Three spin-½ fermions on a ring with a sideways force

Three spin-½ fermions (ħ = m = 1) move in the continuum on a ring of circumference 4, with −2 ≤ x ≤ 2, in the potential v(x) = −0.5 cos(πx/2). They have the Gaussian repulsion w(r) = 2 exp(−r²) along the chord r = (4/π)|sin(πΔx/4)|. E is the lowest doublet without flux. What does a flux Φ of half a quantum do?

Bounds, including those on w and one-particle levels, are rounded outwards (lower ones down, upper ones up). Gaps come from the printed numbers.

The lowest one-particle levels are:
Φ | orbital | free wavenumber | energy to first order in v | certified at least
0 | 1 | 0 | 0 + 0 | −0.095
0 | 2, 3 | ±(1/2)π | 1.234 + 0 ± 0 | 1.216, 1.311
0 | 4, 5 | ±π | 4.935 + 0 ± 0 | 4.941, 4.941
½ | 1, 2 | ±(1/4)π | 0.308 + 0 ± 0.250 | 0.035, 0.530
½ | 3, 4 | ±(3/4)π | 2.776 + 0 ± 0 | 2.786, 2.791
Dropping w gives E ≥ −2 × 0.095 + 1.216 = 1.026, and w ≥ w(4/π) ≥ 0.395 for each of three pairs raises that to 2.211.

A preliminary trial state gives E ≤ 3.77. Bazley's inequality w ≥ P[P(w + c)⁻¹P]⁻¹P − c holds for any projection P and shift c > 0. If P keeps the orbital products with energy under the cutoff 3.77 + 3c, all others stay at or above 3.77, and a finite matrix gives the bound. Projected singly, the pairs in the orbitals (1,1,2), even or odd under exchange, would trade means for harmonic means:
pair | number | ⟨w⟩ | 1/⟨1/(w + 0.02)⟩ − 0.02
(1,1) even | 1 | 1.142 | 0.846
(1,2) odd | 1.5 | 1.056 − 0.370 ≈ 0.686 | 0.576
(1,2) even | 0.5 | 1.056 + 0.370 ≈ 1.426 | 1.206
First order is about 1.026 + 1.142 + 1.5 × 0.686 + 0.5 × 1.426 ≈ 3.910. The cutoff 3.83 keeps seven doublets and gives 3.470. The best trial state's main configurations in the first eight orbitals have these uncertified weights.
orbitals | energy | in that matrix's lowest state | in the best trial state
(1,1,2) | −2 × 0.095 + 1.216 = 1.026 | 0.9612 | 0.9466
(1,2,3) | −0.095 + 1.216 + 1.311 = 2.432 | 0.0388 | 0.0345
(2,3,3) | 1.216 + 2 × 1.311 = 3.838 | left out | 0.0103
(1,2,5) | −0.095 + 1.216 + 4.941 = 6.062 | left out | 0.0035
(1,3,4) | −0.095 + 1.311 + 4.941 = 6.157 | left out | 0.0027
(1,1,4) | −2 × 0.095 + 4.941 = 4.751 | left out | 0.0021
all others | – | under 0.0005 | 0.0003

Rayleigh–Ritz gives upper bounds, and gaps are relative to w's effect, 2.73.
c | cutoff | states | lower | upper | gap | time
0.02 | 3.83 | 7 | 3.47 | 3.83 | 13% | 40 ms
1 | 6.77 | 18 | 3.751 | 3.764 | 0.48% | 40 ms
3 | 12.77 | 48 | 3.7596 | 3.7612 | 0.059% | 60 ms
7 | 24.77 | 128 | 3.7605935 | 3.7606014 | 0.00029% | 80 ms
So 3.7605935 ≤ E ≤ 3.7606014. The trial state has ⟨Σw⟩ ≈ 2.61 and largest natural occupations 1.964, 0.997, 0.033, 0.004.

The same method encloses the other states.
state | bound without w | main orbitals and weight | lower | upper | minus E
lowest quartet at Φ = 0 | 2.432 | (1,2,3), over 99% | 4.685893 | 4.685914 | [0.9252916, 0.9253205]
lowest doublet at Φ = ½ | 0.600 | (1,1,2), 97% | 3.3216836 | 3.3216905 | [−0.4389178, −0.4389030]
lowest quartet at Φ = ½ | 3.351 | (1,2,3), over 99% | 5.606742 | 5.606763 | [1.8461406, 1.8461695]
The flux lowers the ground state by between 0.4389030 and 0.4389178. The ground state is a doublet at both fluxes.

Other repulsions give:
w | ground state at Φ = 0 | at Φ = ½ | shift
0.2 exp(−r²) | doublet [1.31351, 1.31352] | doublet [0.88412, 0.88413] | [−0.42940, −0.42938]
0.5 exp(−r²) | doublet [1.73692, 1.73693] | doublet [1.30294, 1.30295] | [−0.43399, −0.43397]
exp(−r²) | doublet [2.42721, 2.42722] | doublet [1.98881, 1.98882] | [−0.43841, −0.43839]
3 exp(−r²) | doublet [5.04561, 5.04563] | doublet [4.61236, 4.61237] | [−0.43327, −0.43324]